Do the charges −1, −1.1 and 1.2 bind at masses 1, 2/3 and 1/4?

In the 3D continuum (ħ = 1), three particles with masses 1, 2/3 and 1/4 and charges −1, −1.1 and 1.2 have
H = p₁²/2 + 3p₂²/4 + 2p₃² + 1.1/r₁₂ − 1.2/r₁₃ − 1.32/r₂₃.
E is the bottom of the spectrum at zero total momentum.

Final and intermediate bounds are rounded outwards (lower ones down, upper ones up), with their coefficients rounded in the safe direction. Percentages come from the printed numbers.

1. The threshold. The atom 13 has reduced mass 0.2 and energy −0.144 and the atom 23 has reduced mass 2/11 and energy −0.1584, so binding means E < −0.1584. Far away, particle 1 feels −1/(10r), which guarantees some binding but not how much.

2. One exponential. Any state's mean energy bounds E from above. Put r₁₂ = x + y, r₁₃ = x + z, r₂₃ = y + z, with volume r₁₂r₁₃r₂₃ dx dy dz. For the weight exp(−αx − βy − γz), let Π = αβγ. In units of 1/Π³, the overlap (the integral of 1) is 2(α + β + γ)(αβ + αγ + βγ) − 4Π, and the integral of 1/r₁₂ is 2α²β² + (α + β + γ)Π. By parts, ψ = e^(−F) has ⟨p²⟩ = ⟨∇²F⟩/2. Between two exponentials with exponents a, b and a′, b′ at a particle, its p² gives (a + b)(a′ + b′) − (ab′ + a′b)(1 − cos θ), with θ the angle there, and the integral of 1 − cos θ₁ is 4α²(β + γ). Take ψ = exp(−r₁₂/2 − 3r₁₃ − 13r₂₃/2).
ψ² has (α, β, γ) = (7, 14, 19), Π = 1862 and overlap 2·40·497 − 4·1862 = 32312. 1/r₁₂ gives 2·98² + 74480 = 93688, 1/r₁₃ gives 2·133² + 74480 = 109858 and 1/r₂₃ gives 2·266² + 74480 = 215992.
Then p₁² gives (1/2)·93688 + 3·109858 = 376418, p₂² gives (1/2)·93688 + (13/2)·215992 = 1450792 and p₃² gives 3·109858 + (13/2)·215992 = 1733522. The kinetic energy is (1/2)·376418 + (3/4)·1450792 + 2·1733522 = 4743347 and the net attraction is −1.1·93688 + 1.2·109858 + 1.32·215992 = 313882.24.
Multiplying the exponents by λ gives ⟨H⟩ ≤ 146.799λ² − 9.71410λ. At λ ≈ 0.03309, E ≤ −9.71410²/(4·146.799) ≤ −0.16070. That is 1.5% below −0.1584.

3. Two exponentials. Take ψ = φ + 0.8χ, with φ = exp(−r₁₂ − 9r₁₃ − 3r₂₃) and χ = exp(−r₁₂ − 2r₁₃ − 9r₂₃).
φ² has (α, β, γ) = (20, 8, 24), Π = 3840 and overlap 2·52·832 − 4·3840 = 71168. 1/r₁₂ gives 2·160² + 199680 = 250880, 1/r₁₃ gives 2·480² + 199680 = 660480 and 1/r₂₃ gives 2·192² + 199680 = 273408.
Then p₁² gives 250880 + 9·660480 = 6195200, p₂² gives 250880 + 3·273408 = 1071104 and p₃² gives 9·660480 + 3·273408 = 6764544. The kinetic energy is (1/2)·6195200 + (3/4)·1071104 + 2·6764544 = 17430016 and the net attraction is −1.1·250880 + 1.2·660480 + 1.32·273408 = 877506.56.
φχ has (α, β, γ) = (13, 14, 23), Π = 4186 and overlap 2·50·803 − 4·4186 = 63556. 1/r₁₂ gives 2·182² + 209300 = 275548, 1/r₁₃ gives 2·299² + 209300 = 388102 and 1/r₂₃ gives 2·322² + 209300 = 416668. The three 1 − cos θ give 25012, 28224 and 57132.
Then p₁² gives 30·63556 − 11·25012 = 1631548, p₂² gives 40·63556 − 12·28224 = 2203552 and p₃² gives 132·63556 − 87·57132 = 3418908. The kinetic energy is (1/2)·1631548 + (3/4)·2203552 + 2·3418908 = 9306254 and the net attraction is −1.1·275548 + 1.2·388102 + 1.32·416668 = 712621.36.
χ² has (α, β, γ) = (6, 20, 22), Π = 2640 and overlap 2·48·692 − 4·2640 = 55872. 1/r₁₂ gives 2·120² + 126720 = 155520, 1/r₁₃ gives 2·132² + 126720 = 161568 and 1/r₂₃ gives 2·440² + 126720 = 513920.
Then p₁² gives 155520 + 2·161568 = 478656, p₂² gives 155520 + 9·513920 = 4780800 and p₃² gives 2·161568 + 9·513920 = 4948416. The kinetic energy is (1/2)·478656 + (3/4)·4780800 + 2·4948416 = 13721760 and the net attraction is −1.1·155520 + 1.2·161568 + 1.32·513920 = 701184.
Relative to φ², the other two have the weights 1.6·(1920/2093)³ ≈ 1.235139 and 0.64·(16/11)³ ≈ 1.969527. The sums are about 259710 for the norm, 55949900 for the kinetic energy and 3138690 for the attraction.
Multiplying the exponents by λ gives ⟨H⟩ ≤ 215.433λ² − 12.0853λ. At λ ≈ 0.02805, E ≤ −12.0853²/(4·215.433) ≤ −0.16948.

Result: E ≤ −0.16948. The system is bound by at least 0.16948 − 0.1584 = 0.01108, or about 7.0% of the atom's binding energy. A large basis gives −0.17641 (uncertified), so the proof finds about 62% of the binding.
Step 3's state has ⟨1/r₁₂⟩ ≤ 0.0970, ⟨1/r₁₃⟩ ≈ 0.157 and ⟨1/r₂₃⟩ ≈ 0.194. So it stays below −0.1584 while the coefficient of 1/r₁₂ is under 1.1 + 0.01108/0.0970 ≥ 1.21.

Second case. Three particles with masses 1, 2/3 and 1/4 and charges −1, −1.05 and 3/2 have
H = p₁²/2 + 3p₂²/4 + 2p₃² + 1.05/r₁₂ − 3/(2r₁₃) − 1.575/r₂₃.

1. The threshold. The atom 13 has reduced mass 0.2 and energy −0.225 and the atom 23 has reduced mass 2/11 and energy −3969/17600, so binding means E < −3969/17600 ≈ −0.22551. Far away, particle 1 feels −0.45/r, which guarantees some binding but not how much.

2. One exponential. Take ψ = exp(−r₁₂/2 − 3r₁₃ − 5r₂₃/2).
ψ² has (α, β, γ) = (7, 6, 11), Π = 462 and overlap 2·24·185 − 4·462 = 7032. 1/r₁₂ gives 2·42² + 11088 = 14616, 1/r₁₃ gives 2·77² + 11088 = 22946 and 1/r₂₃ gives 2·66² + 11088 = 19800.
Then p₁² gives (1/2)·14616 + 3·22946 = 76146, p₂² gives (1/2)·14616 + (5/2)·19800 = 56808 and p₃² gives 3·22946 + (5/2)·19800 = 118338. The kinetic energy is (1/2)·76146 + (3/4)·56808 + 2·118338 = 317355 and the net attraction is −1.05·14616 + (3/2)·22946 + 1.575·19800 = 50257.2.
Multiplying the exponents by λ gives ⟨H⟩ ≤ 45.1302λ² − 7.14692λ. At λ ≈ 0.07918, E ≤ −7.14692²/(4·45.1302) ≤ −0.28295. That is 25.5% below −3969/17600.

3. Two exponentials. Take ψ = φ + 0.8χ, with φ = exp(−r₁₂ − 6r₁₃ − 2r₂₃) and χ = exp(−r₁₂ − 2r₁₃ − 6r₂₃).
φ² has (α, β, γ) = (14, 6, 16), Π = 1344 and overlap 2·36·404 − 4·1344 = 23712. 1/r₁₂ gives 2·84² + 48384 = 62496, 1/r₁₃ gives 2·224² + 48384 = 148736 and 1/r₂₃ gives 2·96² + 48384 = 66816.
Then p₁² gives 62496 + 6·148736 = 954912, p₂² gives 62496 + 2·66816 = 196128 and p₃² gives 6·148736 + 2·66816 = 1026048. The kinetic energy is (1/2)·954912 + (3/4)·196128 + 2·1026048 = 2676648 and the net attraction is −1.05·62496 + (3/2)·148736 + 1.575·66816 = 262718.4.
φχ has (α, β, γ) = (10, 10, 16), Π = 1600 and overlap 2·36·420 − 4·1600 = 23840. 1/r₁₂ gives 2·100² + 57600 = 77600, 1/r₁₃ gives 2·160² + 57600 = 108800 and 1/r₂₃ gives 2·160² + 57600 = 108800. The three 1 − cos θ give 10400, 10400 and 20480.
Then p₁² gives 21·23840 − 8·10400 = 417440, p₂² gives 21·23840 − 8·10400 = 417440 and p₃² gives 64·23840 − 40·20480 = 706560. The kinetic energy is (1/2)·417440 + (3/4)·417440 + 2·706560 = 1934920 and the net attraction is −1.05·77600 + (3/2)·108800 + 1.575·108800 = 253080.
χ² has (α, β, γ) = (6, 14, 16), Π = 1344 and overlap 2·36·404 − 4·1344 = 23712. 1/r₁₂ gives 2·84² + 48384 = 62496, 1/r₁₃ gives 2·96² + 48384 = 66816 and 1/r₂₃ gives 2·224² + 48384 = 148736.
Then p₁² gives 62496 + 2·66816 = 196128, p₂² gives 62496 + 6·148736 = 954912 and p₃² gives 2·66816 + 6·148736 = 1026048. The kinetic energy is (1/2)·196128 + (3/4)·954912 + 2·1026048 = 2866344 and the net attraction is −1.05·62496 + (3/2)·66816 + 1.575·148736 = 268862.4.
Relative to φ², the other two have the weights 1.6·(21/25)³ = 0.9483264 and 0.64·1³ = 0.64. The sums are about 61495.8 for the norm, 6346040 for the kinetic energy and 674793 for the attraction.
Multiplying the exponents by λ gives ⟨H⟩ ≤ 103.195λ² − 10.9729λ. At λ ≈ 0.05317, E ≤ −10.9729²/(4·103.195) ≤ −0.29169.

Result: E ≤ −0.29169. The system is bound by at least 0.29169 − 3969/17600 ≥ 0.06617, or about 29.3% of the atom's binding energy. A large basis gives −0.30237 (uncertified), so the proof finds about 86% of the binding.
Step 3's state has ⟨1/r₁₂⟩ ≤ 0.153, ⟨1/r₁₃⟩ ≈ 0.255 and ⟨1/r₂₃⟩ ≈ 0.229. So it stays below −3969/17600 while the coefficient of 1/r₁₂ is under 1.05 + 0.06617/0.153 ≥ 1.48.